Moment bounds for ions of spin 1/2 and 3/2 joined by a ligand at 120°

The cluster has six orbitals and eight electrons, with model parameters in eV:
- ion A: orbital d₁ at ε = −2; U = 5
- ligand L: orbitals x and y at ε = −6; U = 3, J = 0.6
- ion B: orbitals d₁, d₂ and d₃ at ε = −8.8; U = 5, J = 0.8
Each atom has Σ εᵢnᵢ + U Σ nᵢ↑nᵢ↓, plus Kanamori's (U − 5J/2)nᵢnⱼ − 2J Sᵢ·Sⱼ + J(c†ᵢ↑c†ᵢ↓cⱼ↓cⱼ↑ + h.c.) for each pair of its orbitals. The hopping −t Σσ (c†ᵢσ cⱼσ + h.c.) has t = 0.69 for A(d₁)–L(x); t = −0.69 for B(d₁)–L(x); t = 0.4 for A(d₁)–L(y) and B(d₁)–L(y).

E(S) is this finite model's lowest energy with total spin S, measured from −32.6 eV, the rounded minimum without hopping. Do high-degree operators on single atoms or bilinears between atoms give the better lower bound?

Bounds are rounded outwards (lower ones down, upper ones up). Gaps and percentages come from the printed numbers, and those marked ≤ are rounded up.

Writing n(s) for n electrons with spin s, the interacting atoms have these lowest energies at and near their fillings:
- A: 0(0) at 0; 1(1/2) at −2; 2(0) at 1
- L: 2(0) at −9.6; 2(1) at −10.8; 3(1/2) at −12; 4(0) at −12
- B: 2(0) at −13.4; 2(1) at −15; 3(1/2) at −16.2; 3(3/2) at −18.6; 4(0) at −14; 4(1) at −15.6

Without hopping, a lowest state has 1(1/2) on A, 4(0) on L and 3(3/2) on B, at −2 − 12 − 18.6. With it, numerical eigenvectors give E(0) ≤ 1.6083, E(1) ≤ −0.39770 and E(2) ≤ −0.38998. For certified lower bounds we minimize ⟨H⟩ over symmetric moments that make ⟨X†Y⟩ positive semidefinite for X and Y in one list for the whole cluster, in a state annihilated by Σnᵢ − 8, by the total Sᶻ − S and S⁺, and by operators that lead to an impossible sector. The list always has 1, c, c† and the bilinears within each atom.

One route adds the bilinears between atoms, which gives the D, Q and G conditions. The other makes each interacting atom's density matrix positive, and adds the spin-½ parts of its cubic operators c†cc and quintic ones c†c†ccc, with adjoints, in which just one orbital, a hopping one, appears an odd number of times. For example, with L's orbitals numbered in order, the commutator of c₁↑ with that atom's energy is −6c₁↑ + 3n₁↓c₁↑ + 1.2n₂↑c₁↑ + 1.8n₂↓c₁↑ − 0.6S⁻₂c₁↓ + 0.6c†₁↓c₂↓c₂↑. Spin dressing adds Sᶻc↑ + S⁻c↓, with an ion's spin and another atom's hopping electron.

constraints | moments for each S | seconds | E(1) ≥ | E(2) ≥ | gap/|E(1)|
atomic density matrices | 165, 165 | 0.4 | −0.533 | −0.3926 | 34%
those + cubic | 315, 315 | 1.2 | −0.4121 | −0.38999 | 3.6%
those + cubic + quintic | 827, 827 | 7.1 | −0.4111 | −0.38999 | 3.4%
DQG | 278, 278 | 0.5 | −0.39771 | −0.38999 | ≤0.01%
DQG + atomic density matrices | 323, 323 | 1.1 | −0.39771 | −0.38999 | ≤0.01%
both routes | 923, 923 | 12 | −0.39771 | −0.38999 | ≤0.01%
both + spin dressing | 1227, 1227 | 27 | −0.39771 | −0.38999 | ≤0.01%

For the triplet, which hopping takes down to −0.398 eV, DQG ends within 0.01 meV, while the atomic route leaves 13.4 meV. The trial states put the quintet 7.72 meV above the triplet, and the table proves at least 7.71 meV. These are some uncertified optimal moments for S = 1, each rounded on its own, where a hop is Σσ (c†c + h.c.).

mean of | first row | with cubic | DQG | last row | trial state, symmetrized
electrons in A(d₁) | 1.000 | 1.034 | 1.057 | 1.057 | 1.057
electrons in L(x) | 1.845 | 1.902 | 1.912 | 1.912 | 1.912
electrons in L(y) | 1.984 | 1.970 | 1.974 | 1.974 | 1.974
electrons in B(d₁) | 1.000 | 1.055 | 1.058 | 1.058 | 1.058
electrons in B(d₂) | 1.085 | 1.019 | 1.000 | 1.000 | 1.000
spin squared on A | 0.750 | 0.723 | 0.707 | 0.707 | 0.707
spin squared on B | 3.443 | 3.584 | 3.648 | 3.648 | 3.648
hop A(d₁)–L(x) | 0.698 | 0.456 | 0.418 | 0.418 | 0.418
hop A(d₁)–L(y) | 0.125 | 0.237 | 0.217 | 0.217 | 0.217
hop L(x)–B(d₁) | −0.685 | −0.437 | −0.418 | −0.418 | −0.418
hop L(y)–B(d₁) | 0.117 | 0.226 | 0.216 | 0.217 | 0.217
spin product of A and B | −1.058 | −1.132 | −1.153 | −1.153 | −1.153

Scaling every hopping changes the comparison as follows, leaving out S = 2 (within 1 meV throughout).

S | factor | E(S) ≤ | with cubic | gap | DQG | gap
1 | 0.25 | −0.026384 | −0.026455 | 0.27% | −0.026385 | ≤0.01%
1 | 0.5 | −0.10415 | −0.1053 | 1.1% | −0.10416 | ≤0.01%
1 | 2 | −1.39573 | −1.528 | 9.5% | −1.39584 | ≤0.01%
1 | 4 | −4.30131 | −4.804 | 12% | −4.30197 | 0.015%